A Landau-level droplet of six bosons at L = 6 with contact repulsion: bounds from pair numbers

Six bosons in the plane are restricted to one Landau level, with orbitals of angular momentum 0, 1, 2, … and total angular momentum L = 6, which leaves 11 states. A pair of relative angular momentum m (even) has the energy V_m = 1 at m = 0 and 0 beyond. Bound the least interaction energy E.

After allowing for any numerical error, bounds are rounded outwards (lower ones down, upper ones up).

The energy is Σ V_m n_m, where n_m ≥ 0 is the mean number of pairs with that m, so conditions on the n_m bound it from below. The m of the 15 pairs sum to 6/2 times the part of L that isn't in the centre of mass, so Σ m n_m ≤ 6·6/2 = 18, a mean m ≤ 6/5. The optimum, on the convex hull of V_m, is n₀ = 6 and n₂ = 9, with V₀ = 1 and V₂ = 0, so E ≥ 6·1 + 9·0 → 6.000.

The guiding-centre structure factor at wave number √x is a mean square. Averaged over directions, that says S(x) = 3 exp(x/2) + Σ n_m L_m(x) ≥ 0, with Laguerre's L_m. That optimum satisfies this at all 19 points tried, so nothing is gained.

From above, the best single configuration, in the orbitals 1⁶ (exponents are occupations), has n₀, n₂, …, n₆ ≈ 7.50, 7.50, 0, 0 and, from all its unrounded n_m, E ≤ 7.500. Diagonalization gives 6.00, 9.00, 0, 0 and E ≤ 6.001. So the pair bound is already sharp, to within 10⁻⁶ before rounding.

For L = 3 to 8, the best of these methods, rerun at each L, put E in [10.500, 10.501], [9.000, 9.001], [7.500, 7.501], [6.000, 6.001], [4.500, 6.001], [3.451, 5.213]. So it falls strictly on reaching L = 4, 5 and 6, where the lowest state can't be a centre-of-mass excitation.